Barta's bound for the Heisenberg model on a 12-site fragment of the simple cubic lattice

For 12 spins 1/2, H = Σ Sᵢ·Sⱼ over 16 bonds: 1–2, 1–5, 2–3, 2–6, 3–4, 3–8, 5–6, 5–7, 5–10, 6–8, 7–8, 7–11, 8–12, 9–10, 10–11, 11–12. Bound the lowest energy E with total Sᶻ = 0, and the step from E to the lowest energy with Sᶻ = 1.

Bounds are rounded outwards (lower ones down, upper ones up) unless marked “about”. Errors and the step's range come from the printed bounds.

Rotating the sublattice {1,3,6,7,10,12} by π about z (Marshall) makes every exchange element −1/2, so E ≥ min Hψ/ψ for any ψ > 0 on the 924 configurations with 6 spins down. By Lieb–Mattis the ground state has spin (6 − 6)/2 = 0, so E is its energy. If a counts antiparallel bonds, ψ = 1 has Hψ/ψ = 4 − a. As a is at most 16 and averages 16×2×6×6/(12×11) = 96/11, −12 ≤ E ≤ −4.727.

Take ψ = tᵃ with t = 1.3. Exchanging an antiparallel bond's spins adds −½t^(the change in a) to the diagonal energy. The worst configuration at each a:
a | configurations | down spins of the worst | Hψ/ψ
16 | 2 | {2,4,5,8,9,11} | −4 − ½(2t⁻² + 2t⁻³ + 6t⁻⁴ + 6t⁻⁵) ≥ −6.906
14 | 4 | {2,3,5,8,9,11} | −3 − ½(t² + t⁻¹ + 3t⁻² + 3t⁻³ + 3t⁻⁴ + 3t⁻⁵) ≥ −6.730
13 | 16 | {1,3,6,7,9,11} | −2.5 − ½(t + 2 + 2t⁻¹ + 2t⁻² + 4t⁻³ + 2t⁻⁴) ≥ −6.772
12 | 46 | {1,3,6,8,9,11} | −2 − ½(2t + 4 + 4t⁻² + 2t⁻³) ≥ −6.939
11 | 68 | {2,4,5,7,9,11} | −1.5 − ½(t⁵ + t + 1 + t⁻¹ + 5t⁻² + 2t⁻³) ≥ −6.826
10 | 158 | {1,3,7,8,9,11} | −1 − ½(2t³ + 6 + 2t⁻¹) ≥ −6.967
9 | 216 | {2,3,7,8,9,11} | −0.5 − ½(t⁵ + t² + 2t + 4 + t⁻¹) ≥ −6.887
8 | 180 | {4…9} | −½(2t⁴ + 2t² + 2t + 2) ≥ −6.847
7 | 132 | {2,3,6,7,8,9} | 0.5 − ½(t⁴ + 2t³ + 3t² + t) ≥ −6.311
6 | 78 | {1,4,5,7,10,11} | 1 − ½(2t⁵ + 2t³ + 2t²) ≥ −6.600
5 | 16 | {2,3,4,6,8,9} | 1.5 − ½(t⁵ + 2t³ + 2t²) ≥ −4.244
4 | 8 | {1,2,5,6,9,10} | 2 − ½(2t⁵ + 2t⁴) ≥ −4.570
So E ≥ −6.967. Raising t worsens the row a = 10, and lowering it a = 12. Numerically, those values of a hold 13% and 21% of the true state's weight.

For comparison, H is the sum of the stars of 2 and 3 bonds around {1,3,6,7,10,12}, with the minima −(2 + 2)/4 and −(3 + 2)/4, so E ≥ −2×1 − 4×1.25 = −7.

The eigenvector certifies −6.30151 ≤ E ≤ −6.30150. Barta's and Rayleigh's bounds, each optimized, with parameters counted after symmetry and errors relative to that upper end:
  tᵃ (1 parameter): −6.947 (10%) and −6.005 (4.7%)
  a factor per bond (8 parameters): −6.724 (6.7%) and −6.185 (1.8%)
  + pairs at distance 2 (20 parameters): −6.609 (4.9%) and −6.237 (1.0%)
  + all pairs (30 parameters, 0.1 s): −6.522 (3.5%) and −6.268 (0.53%)
Rayleigh's best t is about 1.418, and at its unrounded value Barta's bound is about −9.6.

With 5 spins down, such functions give [−6.129, −5.835]. So by them alone the singlet–triplet gap lies between −6.129 + 6.268 = 0.139 and −5.835 + 6.522 = 0.687. That sector's eigenvector certifies [−5.86701, −5.86700], and the two eigenvectors narrow the difference to [0.43449, 0.43451].